The one-dimensional exponential model of [Be–H–H]²⁺

Four electrons on a continuous line repel by w(r) = exp(−r/2), in atomic units. Fixed nuclei of charges 4, 1 and 1 at x = −4, 0 and 4 attract each with v(x) = −4 exp(−|x + 4|/2) − exp(−|x|/2) − exp(−|x − 4|/2). E is the lowest singlet, and E′ the lowest triplet. Nuclear repulsion is not included.

Bounds, including those on v, orbital energies and Onsager's cost, are rounded outwards (lower ones down, upper ones up). Gaps and the percentage recovered come from the printed numbers.

Cutting the line at ±14 with Neumann conditions can only lower E, and v ≥ −0.028 outside. With one, two, three or four electrons out there, their repulsion dropped and the rest bounded as below, the energy is at least −6.390 − 0.028 = −6.418, −5.336 − 2 × 0.028 = −5.392, −3.025 − 3 × 0.028 = −3.109 or −4 × 0.028 = −0.112. So a lower bound for |x| < 14 holds on the whole line, up to −6.418.

At the nuclei, v(−4) = −4 − exp(−2) − exp(−4) = −4.154, v(0) = −4 exp(−2) − 1 − exp(−2) = −1.677 and v(4) = −4 exp(−4) − exp(−2) − 1 = −1.209. Inside the cuts, orbitals 1 to 6 have energies of at least −3.025, −1.841, −1.375, −1.056, −0.838, −0.626. Dropping w gives E ≥ −2 × 3.025 − 2 × 1.841 = −9.732.

Onsager: w is positive definite, so the four electrons with countercharges 2.1, 0.7 and 0.1 at −4, 0 and 4 have energy ≥ 0, self-terms included. In place of their repulsion, v becomes −1.9 exp(−|x + 4|/2) − 0.3 exp(−|x|/2) − 0.9 exp(−|x − 4|/2), at a cost of ½(4 + 2.1² + 0.7² + 0.1²)w(0) + 1.54w(4) + 0.21w(8) ≤ 4.668. The new levels inside the cuts give E ≥ −2 × 1.294 − 2 × 0.664 − 4.668 = −8.584, recovering 44% of w's effect (about 2.63).

A preliminary trial state gives E ≤ −7.1. Bazley's inequality w ≥ P[P(w + c)⁻¹P]⁻¹P − c holds for any projection P and shift c > 0. If P keeps the orbital products with energy under the cutoff −7.1 + 6c, all others stay at or above −7.1, and a finite matrix gives the bound. Projected singly, the pairs in the orbitals (1,1,2,2), even or odd under exchange, would trade means for harmonic means:
pair | number | ⟨w⟩ | 1/⟨1/(w + 0.02)⟩ − 0.02
(1,1) even | 1 | 0.727 | 0.675
(1,2) odd | 3 | 0.535 − 0.078 ≈ 0.457 | 0.391
(1,2) even | 1 | 0.535 + 0.078 ≈ 0.613 | 0.508
(2,2) even | 1 | 0.510 | 0.358
First order is about −9.732 + 0.727 + 3 × 0.457 + 0.613 + 0.510 ≈ −6.511. The cutoff −6.98 keeps 53 singlets and gives −7.155. The best trial state's main configurations in the first eight orbitals have these uncertified weights.
orbitals | energy | in that matrix's lowest state | in the best trial state
(1,1,2,4) | −2 × 3.025 − 1.841 − 1.056 = −8.947 | 0.2823 | 0.2727
(1,1,2,5) | −2 × 3.025 − 1.841 − 0.838 = −8.729 | 0.2913 | 0.2635
(1,1,2,3) | −2 × 3.025 − 1.841 − 1.375 = −9.266 | 0.1948 | 0.1994
(1,1,2,2) | −2 × 3.025 − 2 × 1.841 = −9.732 | 0.0695 | 0.0735
(1,1,3,5) | −2 × 3.025 − 1.375 − 0.838 = −8.263 | 0.0541 | 0.0630
(1,1,3,4) | −2 × 3.025 − 1.375 − 1.056 = −8.481 | 0.0368 | 0.0434
(1,1,3,6) | −2 × 3.025 − 1.375 − 0.626 = −8.051 | 0.0175 | 0.0184
all others | – | 0.0537 | 0.0661

Rayleigh–Ritz with walls at ±14 gives upper bounds, and gaps are relative to w's effect, 2.63.
c | cutoff | Neumann states | lower | upper | gap | time
0.02 | −6.98 | 53 | −7.155 | −7.093 | 2.4% | 60 ms
0.15 | −6.2 | 128 | −7.125 | −7.100 | 0.95% | 0.096 s
0.3 | −5.3 | 311 | −7.114 | −7.102 | 0.46% | 0.21 s
0.5 | −4.1 | 863 | −7.1088 | −7.1032 | 0.21% | 0.66 s
At the fixed cutoff −5.3, c = 0.015 gives −7.123, c = 0.15 gives −7.117, c = 0.3 gives −7.114 and c = 0.33 gives only the omitted states' −5.3 − 6 × 0.33 = −7.28. Altogether −7.1088 ≤ E ≤ −7.1032.

The same method encloses the other state.
state | bound without w (inside the cuts) | main orbitals and weight | lower | upper | minus E
lowest triplet | −9.266 | (1,1,2,5), 44% | −7.0861 | −7.0804 | [0.0171, 0.0284]

Moving the three nuclei gives:
spacings | nuclear repulsion | that plus E | E′ − E (≥ 0 by Lieb–Mattis)
3, 3 | 5w(3) + 4w(6) = 1.3148 | [−6.4052, −6.3998] | [0.0786, 0.0960]
3.5, 3.5 | 5w(3.5) + 4w(7) = 0.9897 | [−6.391, −6.379] | [0.034, 0.059]
4, 4 | 5w(4) + 4w(8) = 0.74994 | [−6.3589, −6.3532] | [0.0171, 0.0284]
4.5, 4.5 | 5w(4.5) + 4w(9) = 0.5714 | [−6.337, −6.324] | [0, 0.023]
5.5, 5.5 | 5w(5.5) + 4w(11) = 0.3360 | [−6.291, −6.277] | [0, 0.017]
The total rises at each step outwards.